The best shape of cluster for the spinless t–V model on the Lieb lattice at n = 1/2

Spinless fermions move on an infinite two-dimensional lattice with sites A, B and C in each cell. Each cell's bonds, with the far end's cell offset in brackets, are A–B, A–C, B–A(1,0), C–A(0,1). Coordination numbers are 4 for A, and 2 for B and C.

  H = Σ_bonds [−t T_ij + V q_i q_j],

with T_ij = c†_i c_j + h.c. and q_i = n_i − ½. Here t = 1 and V = 2. There are n = 1/2 fermions per site, or 3/2 per cell, and e is the ground-state energy per site.

Which of these clusters of seven sites gives the highest lower bound on e? Sites are named by position, so B10 is site B of cell (1,0).
  (a) A01 B01 A10 C10 A11 B11 A21
  (b) A01 B01 C01 A02 C10 A11 C11
  (c) A01 B01 C01 C10 A11 C11 A12
  (d) A01 B01 C01 C10 A11 B11 C11
  (e) A00 B00 C00 A01 B01 A10 A11
  (f) A01 B01 A10 C10 A11 B11 C11
  (g) A00 B00 C00 A01 B01 A10 C10
  (h) B00 B01 A10 B10 C10 A11 B11

Bounds are rounded outwards (lower ones down, upper ones up). Gaps come from the printed numbers.

Averaging a ground state over the lattice's symmetries keeps its energy and gives equivalent terms equal means. The equivalent sites are B ~ C. So if a cluster operator h has the same total coefficient, for each type of term, as one cell of H, then 3e = ⟨h⟩, which is at least the lowest level λ of h over all sectors of particle number. Particle–hole symmetry makes a chemical potential unnecessary. A cluster's means refer to the lowest state of h, or to a mixture if there are several. A cell has four bonds, so with the sites numbered as listed, equal weights are:
cluster | bonds | shape | weight of a bond | of a site (A, B)
(a) | 12 25 34 45 56 67 | tree | 2/3 | 1/4, 2/3
(b) | 12 13 26 34 56 67 | tree | 2/3 | 1/3, 1/2
(c) | 12 13 25 45 56 67 | tree | 2/3 | 1/3, 1/2
(d) | 12 13 25 45 56 57 | tree | 2/3 | 1/2, 2/5
(e) | 12 13 26 34 45 57 | path | 2/3 | 1/4, 2/3
(f) | 12 25 34 45 56 57 | tree | 2/3 | 1/3, 1/2
(g) | 12 13 26 34 45 67 | path | 2/3 | 1/3, 1/2
(h) | 13 26 34 35 56 67 | tree | 2/3 | 1/2, 2/5

Upper bounds come from trial states. Uncorrelated sites, filled at random, have energy 0. A Hartree–Fock state in a tripled cell (densities that differ by up to 0.70 on equivalent sites) gives e ≤ −0.8286. Separate strips holding 15/16 of the bonds, in matrix-product states of bond dimension 120, give e ≤ −0.8482. Large domains of trial states with densities 1/3 and 2/3 give e ≤ −0.9468. A gap is the distance from a lower bound to −0.9468, relative to the energy 0.9468 gained over the uncorrelated sites.

N lists the particle numbers in one optimal mixture, with uncertified probabilities.
cluster | equal weights | optimized weights | gap | N | seconds
(a) | −1.2559 | −1.0881 | 15% | 3 (0.50), 4 (0.50) | <0.1
(b) | −1.2115 | −1.0951 | 16% | 2 (0.04), 3 (0.46), 4 (0.46), 5 (0.04) | 0.2
(c) | −1.2366 | −1.0899 | 15% | 2 (0.05), 3 (0.45), 4 (0.45), 5 (0.05) | 0.2
(d) | −1.0847 | −0.9875 | 4.3% | 1 (0.01), 2 (0.45), 3 (0.04), 4 (0.04), 5 (0.45), 6 (0.01) | 0.1
(e) | −1.2606 | −1.2171 | 29% | 3 (0.50), 4 (0.50) | <0.1
(f) | −1.1981 | −0.9798 | 3.5% | 2 (0.12), 3 (0.38), 4 (0.38), 5 (0.12) | 0.1
(g) | −1.2606 | −1.2171 | 29% | 3 (0.50), 4 (0.50) | 0.1
(h) | −1.0907 | −1.0756 | 14% | 2 (0.50), 5 (0.50) | <0.1

Cluster (f) is best after optimization, while with equal weights (d) is best. Reweighting helps (f) most, by 0.2183.

The weights of (g) round to
  h = −2(T_12 + T_13)/2 − 1.41(T_26 + T_34)/2 − 0.59(T_45 + T_67)/2 + 4(q_1 q_2 + q_1 q_3)/2 + 2.83(q_2 q_6 + q_3 q_4)/2 + 1.17(q_4 q_5 + q_6 q_7)/2.
With 0, 1, 2, … fermions the lowest levels are about 2.00, −1.37, −3.08, −3.651, −3.651, −3.08, −1.37, 2.00. The proved minimum gives e ≥ −3.6512/3 ≥ −1.2171.

The weights of (d) round to
  h = −0.22 T_12 − 0.69 T_25 − 3.09(T_45 + T_56 + T_57)/3 − 0.12 q_1 q_2 + 4.26 q_2 q_5 + 3.86(q_4 q_5 + q_5 q_6 + q_5 q_7)/3.
The levels are about 2.00, −2.962, −2.963, −2.963, −2.963, −2.963, −2.962, 2.00. The proved minimum gives e ≥ −2.9626/3 ≥ −0.9876. A separate certificate, not shown, has less rounded coefficients, and its own minimum over all particle numbers gives −0.9875.

For (f), h is the sum over rows of the coefficient times the average of the operators.
operators | equal share | mean at equal shares (uncertified) | optimized coefficient, rounded
T_ij, total −4:
  T_12, T_34 | 1/3 | 0.93 | −0.33
  T_25, T_45 | 1/3 | 0.27 | −1.62
  T_56, T_57 | 1/3 | 0.58 | −2.05
q_i q_j, total 8:
  q_1 q_2, q_3 q_4 | 1/3 | −0.24 | −0.15
  q_2 q_5, q_4 q_5 | 1/3 | −0.07 | 5.92
  q_5 q_6, q_5 q_7 | 1/3 | −0.15 | 2.23
The levels are about 2.00, −2.932, −2.939, −2.939, −2.939, −2.939, −2.932, 2.00. The proved minimum gives e ≥ −2.9395/3 ≥ −0.9799. A separate certificate with less rounded coefficients gives −0.9798. Equal weights let ⟨T_12⟩ exceed ⟨T_25⟩ by 0.66, and the optimum brings both to about 0.40.

The gap 0.0330 of (f) splits among the terms of H by the difference of their uncertified means:
term | coefficient per site | mean in the bound | in the best trial state | part of the gap
T_ij | −4/3 | 0.400 | 0.361 | 0.052
q_i q_j | 8/3 | −0.168 | −0.175 | −0.019

Two shapes can share H, each adding its own λ. Pairing (f) with (a), (b), (c), (d), (e), (g) or (h) gains nothing at this precision.

Result: −0.9798 ≤ e ≤ −0.9468, a gap of 3.5%. The lower bound comes from the separate certificate for cluster (f). The best single-domain mean-field energy found, −0.8286, is too high by 0.1182 to 0.1512.

With V tripled, the optimized bounds become (a) −2.1578, (b) −2.1721, (c) −2.1630, (d) −2.1227, (e) −2.2349, (f) −2.1157, (g) −2.2349 and (h) −2.1632, so the lead is unchanged.